A one-dimensional mixture of five Bose gases with contact repulsion

Spinless particles fill an infinite line, with ħ = 1, total density 1 and pair potentials λc δ(x − x′). We bound the ground-state energy per particle, E, at λ = 0.02, 0.2, 0.5 and 2.

Species | Density | Mass | c with A | c with B | c with C | c with D | c with E
A (boson) | 0.2 | 1 | 3 | 1 | 2 | 3 | 3
B (boson) | 0.1 | 1 | 1 | 2 | 1 | 0 | 0
C (boson) | 0.5 | 1 | 2 | 1 | 5 | 2 | 5
D (boson) | 0.1 | 1 | 3 | 0 | 2 | 4 | 1
E (boson) | 0.1 | 1 | 3 | 0 | 5 | 1 | 8

Bounds on E and e(γ) are rounded outwards (lower ones down, upper ones up). Gaps come from the printed numbers.

A Lieb–Liniger gas of density n, inverse mass μ and coupling g has the energy density μn³e(γ)/2, with γ = g/(μn). Here e rises from γ at weak coupling to π²/3, and is enclosed from its integral equation, at the unrounded γ. The lowest state of any symmetry is bosonic, so this is a lower bound for any set of species that share μ and g. Split H into such pieces, where the μ's of those that hold a species add to at most its 1/mass, and the g's of those that hold a pair to at most its λc. The pieces' energies add to a lower bound.

λ | Piece | n | μ | g | γ | e(γ) ≥ | Energy
0.02 | ACDE | 0.9 | 0.24 | 0.02 | 0.0926 | 0.08119 | 0.007103
0.02 | ABC | 0.8 | 0.012 | 0.00096 | 0.100 | 0.08722 | 0.000268
0.02 | ACD | 0.8 | 0.22 | 0.01904 | 0.108 | 0.09383 | 0.005285
0.02 | AB | 0.3 | 0.5 | 0.01904 | 0.127 | 0.1087 | 0.000734
0.02 | AD | 0.3 | 0.021 | 0.00096 | 0.152 | 0.1286 | 0.000036
0.02 | BC | 0.6 | 0.096 | 0.0098 | 0.170 | 0.1422 | 0.001474
0.02 | CD | 0.6 | 0.0087 | 0.00096 | 0.184 | 0.1526 | 0.000143
0.02 | CE | 0.6 | 0.417 | 0.0492 | 0.197 | 0.1621 | 0.007300
0.02 | B | 0.1 | 0.392 | 0.0102 | 0.260 | 0.2082 | 0.000041
0.02 | C | 0.5 | 0.0063 | 0.00004 | 0.0127 | 0.01210 | 0.000005
0.02 | D | 0.1 | 0.5103 | 0.03904 | 0.765 | 0.5183 | 0.000132
0.02 | E | 0.1 | 0.343 | 0.0908 | 2.65 | 1.255 | 0.000215
So E ≥ 0.02273. Unused coupling: AD 0.02, AE 0.04, BC 0.00924, CE 0.0308.
0.2 | ACDE | 0.9 | 0.27 | 0.2 | 0.823 | 0.54932 | 0.05406
0.2 | ACD | 0.8 | 0.24 | 0.2 | 1.04 | 0.65937 | 0.04051
0.2 | AB | 0.3 | 0.49 | 0.2 | 1.36 | 0.80404 | 0.00532
0.2 | CE | 0.6 | 0.49 | 0.6 | 2.04 | 1.0644 | 0.05633
0.2 | B | 0.1 | 0.51 | 0.2 | 3.92 | 1.5681 | 0.00040
0.2 | D | 0.1 | 0.49 | 0.4 | 8.16 | 2.1617 | 0.00053
0.2 | E | 0.1 | 0.24 | 0.8 | 33.3 | 2.9293 | 0.00035
So E ≥ 0.1575. Unused coupling: AD 0.2, AE 0.4, BC 0.2, CE 0.2.
0.5 | ACDE | 0.9 | 0.29 | 0.5 | 1.92 | 1.0206 | 0.1079
0.5 | ACD | 0.8 | 0.25 | 0.5 | 2.50 | 1.2117 | 0.0775
0.5 | AB | 0.3 | 0.455 | 0.5 | 3.66 | 1.5123 | 0.0093
0.5 | CE | 0.6 | 0.455 | 1.5 | 5.49 | 1.8465 | 0.0907
0.5 | B | 0.1 | 0.545 | 0.5 | 9.17 | 2.2487 | 0.0006
0.5 | D | 0.1 | 0.46 | 1 | 21.7 | 2.7631 | 0.0006
0.5 | E | 0.1 | 0.255 | 2 | 78.4 | 3.1284 | 0.0004
So E ≥ 0.287. Unused coupling: AD 0.5, AE 1, BC 0.5, CE 0.5.
2 | ACDE | 0.9 | 0.45 | 2 | 4.94 | 1.758 | 0.2884
2 | ABC | 0.8 | 0.17 | 1 | 7.35 | 2.081 | 0.0906
2 | ACD | 0.8 | 0.16 | 0.964 | 7.53 | 2.099 | 0.0860
2 | AD | 0.3 | 0.215 | 2 | 31.0 | 2.904 | 0.0084
2 | CE | 0.6 | 0.215 | 6 | 46.5 | 3.024 | 0.0702
2 | A | 0.2 | 0.005 | 0.036 | 36.0 | 2.953 | 0.0001
2 | B | 0.1 | 0.83 | 3 | 36.1 | 2.955 | 0.0012
2 | C | 0.5 | 0.005 | 0.036 | 14.4 | 2.548 | 0.0008
2 | D | 0.1 | 0.175 | 3.036 | 173 | 3.215 | 0.0003
2 | E | 0.1 | 0.335 | 8 | 239 | 3.235 | 0.0005
So E ≥ 0.546. Unused coupling: AB 1, AC 0.036, AD 1.036, AE 4, BC 1, CD 1.036, CE 2.

From above, a group of species shares one Lieb–Liniger wavefunction, with μ averaged over its particles and g over its pairs. Groups that overlap are independent, and add the mean field λc n n′ for each two of their species. Separate domains divide the line; n is then the density inside one, and its energy is weighted by its share.

λ | Group | Domain (share) | n | μ | g | γ | e(γ) ≤ | Energy
0.02 | A | 1 (0.77) | 20/77 | 1 | 0.06 | 0.231 | 0.1874 | 0.001264
0.02 | C | 1 (0.77) | 50/77 | 1 | 0.1 | 0.154 | 0.1299 | 0.013693
0.02 | B | 2 (0.23) | 10/23 | 1 | 0.04 | 0.0920 | 0.08071 | 0.000763
0.02 | D | 2 (0.23) | 10/23 | 1 | 0.08 | 0.184 | 0.1527 | 0.001443
0.02 | E | 2 (0.23) | 10/23 | 1 | 0.16 | 0.368 | 0.2820 | 0.002665
Mean field adds 0.006064, so E ≤ 0.02590.
0.2 | A | 1 (0.78) | 10/39 | 1 | 0.6 | 2.34 | 1.163 | 0.00765
0.2 | C | 1 (0.78) | 25/39 | 1 | 1 | 1.56 | 0.8866 | 0.09108
0.2 | B | 2 (0.22) | 5/11 | 1 | 0.4 | 0.880 | 0.5790 | 0.00598
0.2 | D | 2 (0.22) | 5/11 | 1 | 0.8 | 1.76 | 0.9639 | 0.00996
0.2 | E | 2 (0.22) | 5/11 | 1 | 1.6 | 3.52 | 1.481 | 0.01530
Mean field adds 0.06037, so E ≤ 0.1904.
0.5 | AC | 1 (0.79) | 70/79 | 1 | 177/98 | 2.04 | 1.064 | 0.2924
0.5 | B | 2 (0.21) | 10/21 | 1 | 1 | 2.10 | 1.085 | 0.0123
0.5 | D | 2 (0.21) | 10/21 | 1 | 2 | 4.20 | 1.625 | 0.0184
0.5 | E | 2 (0.21) | 10/21 | 1 | 4 | 8.40 | 2.184 | 0.0248
Mean field adds 0.0238, so E ≤ 0.372.
2 | AC | 1 (0.79) | 70/79 | 1 | 354/49 | 8.15 | 2.161 | 0.5938
2 | B | 2 (0.21) | 10/21 | 1 | 4 | 8.40 | 2.184 | 0.0248
2 | D | 2 (0.21) | 10/21 | 1 | 8 | 16.8 | 2.636 | 0.0299
2 | E | 2 (0.21) | 10/21 | 1 | 16 | 33.6 | 2.933 | 0.0333
Mean field adds 0.0952, so E ≤ 0.777.

Method | λ = 0.02 | λ = 0.2 | λ = 0.5 | λ = 2
E ≥, pieces of one species (0.05 s per λ) | 0.01210 | 0.0742 | 0.122 | 0.186
E ≥, pieces of up to two species (0.2 s) | 0.01889 | 0.1261 | 0.223 | 0.379
E ≥, pieces of up to three species (0.2 s) | 0.02234 | 0.1535 | 0.277 | 0.503
E ≥, pieces of up to four species (0.3 s) | 0.02273 | 0.1575 | 0.287 | 0.546
E ≥, pieces of up to five species (0.3 s) | 0.02273 | 0.1575 | 0.287 | 0.546
E ≤, all independent | 0.02711 | 0.2243 | 0.498 | 1.687
E ≤, one group | 0.02709 | 0.2135 | 0.433 | 0.961
E ≤, all apart | 0.03814 | 0.2817 | 0.541 | 1.076
E ≤, best grouping | 0.02590 | 0.1904 | 0.372 | 0.777
best gap/upper bound | 12% | 17% | 23% | 30%